Testing whether energies add for a hindered plane rotor

(a) A plane rotor has H = −d²/dθ² + V with V = (1/2) cos θ − cos 2θ, on 2π-periodic functions and in units of its rotational constant. E₀ is its lowest energy. The ground state has no node, so work among states even in θ. With c = cos θ ∈ [−1, 1], V = −2c² + c/2 + 1. Let e₁ and e₂ be the corresponding energies with V replaced by V₁ = c/2 and by V₂ = 1 − 2c². Prove or refute the claim E₀ ≥ e₁ + e₂.
(b) As in (a), with V = 4 cos θ − cos 2θ (which becomes −2c² + 4c + 1), V₁ = −2c² and V₂ = 4c + 1.
(c) As in (a), with V = 9 cos θ − cos 2θ (which becomes −2c² + 9c + 1), V₁ = −2c² and V₂ = 9c + 1.

Bounds are rounded outwards (lower ones down, upper ones up). Percentages and bounds on e₁ + e₂ come from the rounded numbers as printed.

(a) Adding the two Hamiltonians counts the kinetic energy twice, so the claim is not automatic. For real W(θ), integrating ‖ψ′ + Wψ‖² by parts gives H = A†A + U, with A = d/dθ + W and U = V + W′ − W². As A†A ≥ 0, H ≥ inf U, and a number lies under U if the difference can be written with no negative term.

For V₁. With W = (bc + a) sin θ, U = b²c⁴ + 2abc³ + (a² − b² + 2b)c² + (−2ab + a + 1/2)c − a² − b, and inf U is largest near a = −0.444 and b = −0.0703. For W = (−c/16 − 7/16) sin θ,
  W′ = −c²/8 − 7c/16 + 1/16 and W² = −c⁴/256 − 7c³/128 − 3c²/16 + 7c/128 + 49/256
  U = c⁴/256 + 7c³/128 + c²/16 + c/128 − 33/256
  U + 2/15 = (15/4352)(c + 17/15)² + c²(c + 1)(c/256 + 13/256) + 9c²/1088 ≥ 0
so e₁ ≥ −2/15 > −0.134.

For V₂. With W = (bc³ + ac) sin θ, U = b²c⁸ + (2ab − b²)c⁶ + (a² − 2ab + 4b)c⁴ + (−a² + 2a − 3b − 2)c² + 1 − a, and inf U is largest near a = 1.08 and b = −0.211. For W = (13c/12 − 5c³/24) sin θ,
  W′ = −5c⁴/6 + 67c²/24 − 13/12 and W² = −25c⁸/576 + 95c⁶/192 − 13c⁴/8 + 169c²/144
  U = 25c⁸/576 − 95c⁶/192 + 19c⁴/24 − 55c²/144 − 1/12
  U + 3/20 = (c² − 2/5)²(1 − c²)(5/12 − 25c²/576) + c²/40 ≥ 0
so e₂ ≥ −3/20 = −0.15.

For V. Take ψ = 1 − c + c², so that ψ′ = (1 − 2c) sin θ. Averaging over the normalized measure, ⟨cⁿ⁺²⟩/⟨cⁿ⟩ = (n + 1)/(n + 2) and odd moments vanish, so ⟨c²⟩ = 1/2, ⟨c⁴⟩ = 3/8 and ⟨c⁶⟩ = 5/16. Then
  norm = ⟨c⁴ − 2c³ + 3c² − 2c + 1⟩ = 3/8 + 3/2 + 1 = 23/8
  kinetic = ⟨−4c⁴ + 4c³ + 3c² − 4c + 1⟩ = −3/2 + 3/2 + 1 = 1
  potential = ⟨−2c⁶ + 9c⁵/2 − 6c⁴ + 7c³/2 − 3c/2 + 1⟩ = −5/8 − 9/4 + 1 = −15/8
and E₀ ≤ (1 − 15/8)/(23/8) = −7/23 < −0.304.

So E₀ ≤ −0.304 < −0.284 ≤ e₁ + e₂, and the claim is false. Numerically (uncertified) e₁ ≈ −0.1138, e₂ ≈ −0.1218 and E₀ ≈ −0.3194, so the sum is off by 7.1% of the zero-point energy (1.18).

(b) For V₁. With W = ac sin θ, U = a²c⁴ + (−a² + 2a − 2)c² − a, and inf U is largest near a = 0.862. For W = (4c/5) sin θ,
  W′ = 8c²/5 − 4/5 and W² = 16c²/25 − 16c⁴/25
  U = 16c⁴/25 − 26c²/25 − 4/5
  U + 49/40 = 16c⁴/25 − 26c²/25 + 17/40 = (16/25)(c² − 13/16)² + 1/400 ≥ 0
so e₁ ≥ −49/40 = −1.225.

For V₂. With W = a sin θ, U = a²c² + (a + 4)c + 1 − a², and inf U is largest near a = −1.28. For W = −(4/3) sin θ,
  W′ = −4c/3 and W² = 16/9 − 16c²/9
  U = 16c²/9 + 8c/3 − 7/9
  U + 16/9 = 16c²/9 + 8c/3 + 1 = (16/9)(c + 3/4)² ≥ 0
so e₂ ≥ −16/9 > −1.778.

For V. Take ψ = 1 − 3c + 2c², so that ψ′ = (3 − 4c) sin θ. Averaging over the normalized measure, ⟨cⁿ⁺²⟩/⟨cⁿ⟩ = (n + 1)/(n + 2) and odd moments vanish, so ⟨c²⟩ = 1/2, ⟨c⁴⟩ = 3/8 and ⟨c⁶⟩ = 5/16. Then
  norm = ⟨4c⁴ − 12c³ + 13c² − 6c + 1⟩ = 3/2 + 13/2 + 1 = 9
  kinetic = ⟨−16c⁴ + 24c³ + 7c² − 24c + 9⟩ = −6 + 7/2 + 9 = 13/2
  potential = ⟨−8c⁶ + 40c⁵ − 70c⁴ + 52c³ − 13c² − 2c + 1⟩ = −5/2 − 105/4 − 13/2 + 1 = −137/4
and E₀ ≤ (13/2 − 137/4)/9 = −37/12 < −3.083.

So E₀ ≤ −3.083 < −3.003 ≤ e₁ + e₂, and the claim is false. Numerically (uncertified) e₁ ≈ −1.1218, e₂ ≈ −1.6517 and E₀ ≈ −3.1631, so the sum is off by 21% of the zero-point energy (1.84).

(c) For V₁. With W = ac sin θ, U = a²c⁴ + (−a² + 2a − 2)c² − a, and inf U is largest near a = 0.862. For W = c sin θ,
  W′ = 2c² − 1 and W² = c² − c⁴
  U = c⁴ − c² − 1
  U + 5/4 = c⁴ − c² + 1/4 = (c² − 1/2)² ≥ 0
so e₁ ≥ −5/4 = −1.25.

For V₂. With W = a sin θ, U = a²c² + (a + 9)c + 1 − a², and inf U is largest near a = −1.99. For W = −2 sin θ,
  W′ = −2c and W² = 4 − 4c²
  U = 4c² + 7c − 3
  U + 97/16 = 4c² + 7c + 49/16 = 4(c + 7/8)² ≥ 0
so e₂ ≥ −97/16 > −6.063.

For V. Take ψ = 1 − 5c + 9c²/2, so that ψ′ = (5 − 9c) sin θ. Averaging over the normalized measure, ⟨cⁿ⁺²⟩/⟨cⁿ⟩ = (n + 1)/(n + 2) and odd moments vanish, so ⟨c²⟩ = 1/2, ⟨c⁴⟩ = 3/8 and ⟨c⁶⟩ = 5/16. Then
  norm = ⟨81c⁴/4 − 45c³ + 34c² − 10c + 1⟩ = 243/32 + 17 + 1 = 819/32
  kinetic = ⟨−81c⁴ + 90c³ + 56c² − 90c + 25⟩ = −243/8 + 28 + 25 = 181/8
  potential = ⟨−81c⁶/2 + 1089c⁵/4 − 1811c⁴/4 + 281c³ − 58c² − c + 1⟩ = −405/32 − 5433/32 − 29 + 1 = −3367/16
and E₀ ≤ (181/8 − 3367/16)/(819/32) = −6010/819 < −7.338.

So E₀ ≤ −7.338 < −7.313 ≤ e₁ + e₂, and the claim is false. Numerically (uncertified) e₁ ≈ −1.1218, e₂ ≈ −5.9432 and E₀ ≈ −7.5724, so the sum is off by 21% of the zero-point energy (2.43).